Testing a trial state with one node for a quadratic-plus-quartic potential in five dimensions

A particle in five dimensions has H = −∇² + V with V = r⁴/2 − 2r² (ħ²/2m = 1). E₀ < E₁ < … are its levels with angular momentum ℓ = 1. Writing ψ = rYf(r), with Y a spherical harmonic, makes f a radial function in 7 dimensions, with ∇²f = f″ + 6f′/r and weight r⁶. The state f = (r² − 7/3)φ with φ = e^(−r²/2) has as many nodes as the eigenfunction of E₁, and mean energy C. Prove or refute the claim E₁ ≤ C.

Bounds are rounded outwards (lower ones down, upper ones up), and C is rounded towards E₁. Gaps and percentages come from the rounded numbers as printed.

The variational principle covers the trial state only if it is orthogonal to the exact lowest state. Here f′/φ = 13r/3 − r³. Averaging over the normalized φ², ⟨rⁿ⁺²⟩/⟨rⁿ⟩ = (n + 7)/2, so ⟨r²⟩ = 7/2, ⟨r⁴⟩ = 63/4, ⟨r⁶⟩ = 693/8 and ⟨r⁸⟩ = 9009/16. Then
  norm = ⟨r⁴ − 14r²/3 + 49/9⟩ = 63/4 − 49/3 + 49/9 = 175/36
  kinetic = ⟨r⁶ − 26r⁴/3 + 169r²/9⟩ = 693/8 − 273/2 + 1183/18 = 1141/72
  potential = ⟨r⁸/2 − 13r⁶/3 + 217r⁴/18 − 98r²/9⟩ = 9009/32 − 3003/8 + 1519/8 − 343/9 = 16681/288
so C = (1141/72 + 16681/288)/(175/36) = 607/40 > 15.17.

The harmonic potential V₀ = 9r²/4 has levels eₙ = (3/2)(4n + 7). Since
  V − V₀ + 289/32 = r⁴/2 − 17r²/4 + 289/32 = (1/2)(r² − 17/4)² ≥ 0
min–max gives E₁ ≥ 33/2 − 289/32 = 239/32.

A second Ritz value is always an upper bound. Take φ = r^(3/2) e^(−r²) and the orthogonal χ = (r² − 5/2)φ. Matrix elements are taken as (g, Hh) = ∫(g′h′ + Vgh). Averaging over the normalized φ², ⟨rⁿ⁺²⟩/⟨rⁿ⟩ = (n + 10)/4, so ⟨1/r²⟩ = 1/2, ⟨r²⟩ = 5/2, ⟨r⁴⟩ = 15/2, ⟨r⁶⟩ = 105/4 and ⟨r⁸⟩ = 105. Then
  (φ, Hφ) = ⟨r⁴/2 + 2r² − 6 + 9/(4r²)⟩ = 15/4 + 5 − 6 + 9/8 = 31/8
  (φ, Hχ) = ⟨r⁶/2 + 3r⁴/4 − 15r² + 81/4 − 45/(8r²)⟩ = 105/8 + 45/8 − 75/2 + 81/4 − 45/16 = −21/16
  (χ, Hχ) = ⟨r⁸/2 − r⁶/2 − 167r⁴/8 + 299r²/4 − 255/4 + 225/(16r²)⟩ = 105/2 − 105/8 − 2505/16 + 1495/8 − 255/4 + 225/32 = 415/32
  ‖χ‖² = ⟨r⁴ − 5r² + 25/4⟩ = 15/2 − 25/2 + 25/4 = 5/4
The Ritz values solve (E − 31/8)(E − 83/8) = 441/320, so E₀ ≤ 57/8 − √((13/4)² + 441/320) = 57/8 − √19105/40 < 3.67 and E₁ ≤ 57/8 + √((13/4)² + 441/320) = 57/8 + √19105/40 < 10.59. That is less than C, so the claim is true here.

So 7.46 ≤ E₁ ≤ 10.59, a gap of 46% of the spacing E₁ − E₀ (6.74). Numerically (uncertified) E₁ ≈ 10.355. On the same scale the lower bound misses it by 43%, and the upper by 3.5%.